Ising wheel of six spins with a uniform cavity mode

With Pauli matrices X, Y, Z, and no cut-off on the quanta, whose energy is the unit,
H = h + a†a + gV(a + a†), g = 0.4,
h = 0.25(X₁ + X₂ + X₃ + X₄ + X₅ + X₆) + 0.25(Z₁Z₂ + Z₁Z₃ + Z₁Z₄ + Z₁Z₅ + Z₁Z₆ + Z₂Z₃ + Z₂Z₆ + Z₃Z₄ + Z₄Z₅ + Z₅Z₆),
V = Z₁ + Z₂ + Z₃ + Z₄ + Z₅ + Z₆.
Enclose the lowest energy E.

Bounds are rounded outwards (lower ones down, upper ones up). Gaps come from the printed numbers.

h has the lowest level −1.884. With |A|² = A†A, dropping |a + gV|² leaves h − 0.16V² ≥ −3.534, where
V² = 6 + 2(Z₁Z₂ + Z₁Z₃ + Z₁Z₄ + Z₁Z₅ + Z₁Z₆ + Z₂Z₃ + Z₂Z₄ + Z₂Z₅ + Z₂Z₆ + Z₃Z₄ + Z₃Z₅ + Z₃Z₆ + Z₄Z₅ + Z₄Z₆ + Z₅Z₆).
The bound ignores the commutators
C = [h, V] = −0.5i(Y₁ + Y₂ + Y₃ + Y₄ + Y₅ + Y₆),
D = [V, C] = −X₁ − X₂ − X₃ − X₄ − X₅ − X₆,
C†C = 1.5 + 0.5(Y₁Y₂ + Y₁Y₃ + Y₁Y₄ + Y₁Y₅ + Y₁Y₆ + Y₂Y₃ + Y₂Y₄ + Y₂Y₅ + Y₂Y₆ + Y₃Y₄ + Y₃Y₅ + Y₃Y₆ + Y₄Y₅ + Y₄Y₆ + Y₅Y₆).

Eigenstates have ⟨[H, Va]⟩ = ⟨(C − V)a − gV²⟩ = 0. Adding cg times this and its adjoint turns the square into |a + g(1 − c)V − gcC|², and leaves h − g²[(1 + c²)V² − c(1 − c)D + c²C†C]. Its lowest level, a lower bound on E for any c, is at least −3.531 at c = 0.01, −3.529 at 0.02, −3.529 at 0.03, −3.531 at 0.05 and −3.556 at 0.1 (near the best of eleven values tried, 20 ms in all). For c = 0.03 the operator is
h − 0.160144V² + 0.004656D − 0.000144C†C = −0.96108 + 0.245344(X₁ + X₂ + X₃ + X₄ + X₅ + X₆) − 0.000072(Y₁Y₂ + Y₁Y₃ + Y₁Y₄ + Y₁Y₅ + Y₁Y₆ + Y₂Y₃ + Y₂Y₄ + Y₂Y₅ + Y₂Y₆ + Y₃Y₄ + Y₃Y₅ + Y₃Y₆ + Y₄Y₅ + Y₄Y₆ + Y₅Y₆) − 0.070288(Z₁Z₂ + Z₁Z₃ + Z₁Z₄ + Z₁Z₅ + Z₁Z₆ + Z₂Z₃ + Z₂Z₆ + Z₃Z₄ + Z₄Z₅ + Z₅Z₆) − 0.320288(Z₂Z₄ + Z₂Z₅ + Z₃Z₅ + Z₃Z₆ + Z₄Z₆).

The adiabatic bound works with the coordinate q = (a + a†)/2 instead. The zero-point energy of an oscillator of frequency κ gives a†a ≥ (1 − κ²)q² − (1 − κ)/2, and what is left can be minimized at each q. The lowest level of h + 0.8qV is concave in q, so it lies above its chords, and its slope is at most 4.8 in size. At q = 0, ±0.4, …, ±2.8 it is at least −1.885, −2.149, −2.998, −4.185, −5.624, −7.353, −9.196, −11.075. With κ = 0.05 the worst piece is 1.862 − 4.6075q + 0.9975q² − 0.475, at q ≈ 2.310, so E ≥ −3.934. A finer and wider grid gives −3.930 at κ = 0.05, and a coherent state at q = 2.3 gives E ≤ −3.439.

Ritz gives −2.103 with 1 quantum, −2.306 with 2, −2.727 with 4, −3.281 with 8 and −3.46716 with 16. From below, E ≥ x if every 64×64 pivot Fₙ = h + n − x − (n + 1)g²VFₙ₊₁⁻¹V is positive, where a completed square shows Fₙ ≥ n/2 for large n. With that and Ritz at 35 quanta, E is in [−3.4676358, −3.4676357] (0.2 s). Relative to the shift from h's level (≈ 1.58) the gaps are 4.2% (square), 3.9% (commutator) and 29% (adiabatic).

uncertified means | h | V² | D | C†C
lowest level at c = 0 | 1.50 | 31.47 | 2.23 | 1.22
at c = 0.03 | 1.53 | 31.67 | 2.18 | 1.23
Ritz state, with ⟨a†a⟩ ≈ 5.2 | 1.81 | 33.17 | 1.65 | 1.54

As g varies, with the lower bounds on the left:
g | square | commutator (c) | adiabatic (κ) | E | coherent state
0.1 | −1.909 | −1.903 (0.25) | −1.915 (0.94) | [−1.897, −1.896] | −1.884
0.2 | −1.994 | −1.969 (0.25) | −2.010 (0.75) | [−1.940, −1.939] | −1.884
0.3 | −2.220 | −2.174 (0.2) | −2.307 (0.25) | [−2.075, −2.074] | −1.884
0.4 | −3.534 | −3.529 (0.03) | −3.930 (0.05) | [−3.468, −3.467] | −3.439
0.6 | −10.529 | −10.528 (0.01) | −11.014 (0) | [−10.516, −10.515] | −10.505
0.8 | −20.574 | −20.574 (0) | −21.068 (0) | [−20.568, −20.567] | −20.565